Weighted clusters for the spin-1/2 XXZ model on the triangular kagome lattice, J = (−1, 0.8), Δ = −0.5

Spins 1/2 sit on the infinite triangular kagome lattice (a kagome lattice with a small triangle set into each triangle). Its 2D cell has nine sites (A1 to A3, B1 to B6), and B5(0,−1) is B5 shifted by (0,−1) cells. Each cell's 18 bonds form two symmetry classes:
class 1, J₁ = −1: A1–B1, A1–B3, A1–B5(0,−1), A1–B6(0,−1), A2–B1, A2–B2, A2–B4, A2–B5, A3–B2, A3–B3, A3–B4(−1,0), A3–B6(−1,0) (making a connected net)
class 2, J₂ = 0.8: B1–B2, B1–B3, B2–B3, B4–B5, B4–B6, B5–B6 (making triangles)
H = Σ J (SˣᵢSˣⱼ + SʸᵢSʸⱼ + Δ SᶻᵢSᶻⱼ) counts each bond once, with Δ = −0.5 and ħ = 1. Bound the ground-state energy per site, e.

Bounds are rounded outwards (lower ones down, upper ones up). Gaps and percentages come from the printed numbers.

Let t₁, t₂ be the means of ⟨SˣSˣ + SʸSʸ⟩ over each class and z₁, z₂ those of ⟨SᶻSᶻ⟩ over each class. Then e = −(4/3)t₁ + (8/15)t₂ + (2/3)z₁ − (4/15)z₂. One bond splits by its total Sᶻ, with levels −0.625, 0.375, 0.125 in class 1; −0.3, 0.5, −0.1 in class 2. Term by term, e ≥ −(4/3) × 0.625 − (2/3) × 0.3 > −1.0334.

Any state bounds e from above. These repeat a unit along the given cell vectors, perhaps with commuting or disjoint gates on top, so that interval arithmetic can evaluate them on the infinite lattice.
optimized unit | repeated by | e ≤
nine unentangled spins | (1,0) (0,1) | −0.2375 + 10⁻⁶
nine spins with 18 commuting gates exp(−iθSᶻSᶻ), one a bond, in local axes | (1,0) (0,1) | −0.3717
one 15-site and one 12-site cluster | (1,0) (1,−3) | −0.3581
one 15-site and one 12-site cluster joined by five 4-site gates | (1,0) (1,−3) | −0.3850

For Anderson's cluster bound, spread one cell's total couplings, −12 for t₁, 4.8 for t₂, 6 for z₁ and −2.4 for z₂, over the matching terms in a cluster, to make an operator W. Averaged over its symmetry copies, ⟨W⟩ = 9e in the ground state, so e ≥ λ/9 for its lowest eigenvalue λ. The weights can be tuned, and other terms added with weights that cancel over equivalent places, since neither changes that average. These are six of 50 clusters tried with tuned weights, each the best trade-off of bound and simplicity in its size range, except II, picked as a weaker contrast:
I, A1 with its four neighbours: A1, B1, B3, B5(0,−1), B6(0,−1)
II, a class-2 triangle with its three neighbours: B1, B2, B3, A1, A2, A3
III, a triangle with four of its five neighbours: A2, B1, B2, B4, B5, A1, A3
IV, B1 with its four neighbours and four further sites: B1, B2, B3, A1, A2, B4, B6(0,−1), B5, B5(0,−1)
V, a class-2 triangle with its three neighbours and six further sites: B1, B2, B3, A1, A2, A3, B4, B5, B4(−1,0), B5(0,−1), B6(−1,0), B6(0,−1)
VI, B1 with its four neighbours and nine further sites: B1, B2, B3, A3, A1, A2, B4, B6(0,−1), B5, B5(0,−1), B4(−1,0), B6(−1,0), A3(1,0), A3(1,−1)

The table has certified lower bounds on e, with the number of free weights in brackets. The gap is from a row's best bound to the best trial state's energy, relative to that energy's magnitude, 0.3850.
cluster | sites | bonds by class | equal weights | tuned weights | added pair terms | added four-site terms | gap | seconds
I | 5 | 4+2 | −0.4105 | none free | none free | none free | 6.6% | <0.1
II | 6 | 6+3 | −0.4750 | none free | none free | none free | 23% | 0.1
III | 7 | 6+2 | −0.4924 | −0.3985 (6) | −0.3981 (8) | −0.3972 (22) | 3.2% | 0.4
IV | 9 | 8+5 | −0.4127 | −0.3951 (10) | −0.3931 (16) | not run | 2.1% | 0.7
V | 12 | 12+6 | −0.3997 | −0.3908 (4) | none free | not run | 1.5% | 1
VI | 14 | 14+6 | −0.4375 | −0.3900 (18) | −0.3893 (58) | not run | 1.1% | 39
On VI, tuned weights close 90% of the gap from −0.4375 and added pair terms 1.3%. The 5 sites of I beat the 6 of II by 0.0645.

Number the sites of V from 1 to 12. Each row's terms share its weight evenly.
for | terms | equal weight | mean in a ground state of that W | tuned weight
t₁ | 1–4, 1–5, 2–5, 2–6, 3–4, 3–6 | −6 | 0.176 | −9.23
t₁ | 4–10, 4–12, 5–7, 5–8, 6–9, 6–11 | −6 | 0.221 | −2.77
t₂ | 1–2, 1–3, 2–3 | 2.4 | 0.026 | 4.412
t₂ | 7–8, 9–11, 10–12 | 2.4 | 0.062 | 0.388
z₁ | 1–4, 1–5, 2–5, 2–6, 3–4, 3–6 | 3 | −0.155 | 2.007
z₁ | 4–10, 4–12, 5–7, 5–8, 6–9, 6–11 | 3 | −0.176 | 3.993
z₂ | 1–2, 1–3, 2–3 | −1.2 | 0.173 | −3.785
z₂ | 7–8, 9–11, 10–12 | −1.2 | 0.188 | 1.385
Equal weights let t₁ be 0.176 on 1–4 but 0.221 on the equivalent 4–10. Tuning gives these two terms the weights −1.5 and −0.46, and both means become 0.191 in a mixture of the tuned W's lowest states. For total Sᶻ = 0, 1, 2, 3, 4, W's lowest levels are −3.5173, −3.4933, −3.5099, −3.5171, −2.3189, and no other sector goes below the least of them. With these rounded weights, interval Cholesky factorization proves W ≥ −3.5173, so e ≥ −0.3909. The table's −0.3908 comes from a separate certificate, with the weights tuned to seven decimals.

The best lower bound is the table's entry for VI with added pair terms, whose certificate isn't printed. So −0.3893 ≤ e ≤ −0.3850, which is 0.1475 to 0.1518 below the unentangled state's −0.2375. Diagonalizing 9 sites with periods (1,0) (0,1) gives an uncertified −0.3909, which the lower bound rules out for the infinite lattice.
uncertified mean | optimum of cluster VI | best trial state | difference × coefficient in e
t₁ | 0.1900 | 0.1855 | 0.0060
t₂ | 0.0276 | 0.0330 | 0.0029
z₁ | −0.1612 | −0.1662 | −0.0033
z₂ | 0.1617 | 0.1673 | −0.0015
The last column adds up to 0.0041, which differs from cluster VI's gap of 0.0043 owing to rounding.

Retuning cluster V, without added terms, at other values of Δ gives these bounds, beside its uncertified means:
Δ | e ≥ | t₁ | t₂ | z₁ | z₂
−1.1 | −0.6056 | 0.13 | 0.01 | −0.21 | 0.21
−0.9 | −0.5279 | 0.15 | 0.02 | −0.20 | 0.20
−0.7 | −0.4556 | 0.17 | 0.02 | −0.18 | 0.19
−0.3 | −0.3360 | 0.21 | 0.03 | −0.13 | 0.13
−0.1 | −0.3030 | 0.19 | −0.09 | −0.08 | −0.04
0.3 | −0.2803 | 0.15 | −0.16 | −0.06 | −0.08
Used as a trial state at another Δ, the original ground state has energy e + (−(4/3)z₁ + (8/15)z₂)(Δ + 0.5), which can't be below that row's bound. Since e ≤ −0.3850, Δ = −0.3 gives −(4/3)z₁ + (8/15)z₂ ≥ (−0.3360 + 0.3850)/0.2 ≥ 0.245 and Δ = −0.7 gives −(4/3)z₁ + (8/15)z₂ ≤ (−0.4556 + 0.3850)/(−0.2) ≤ 0.353.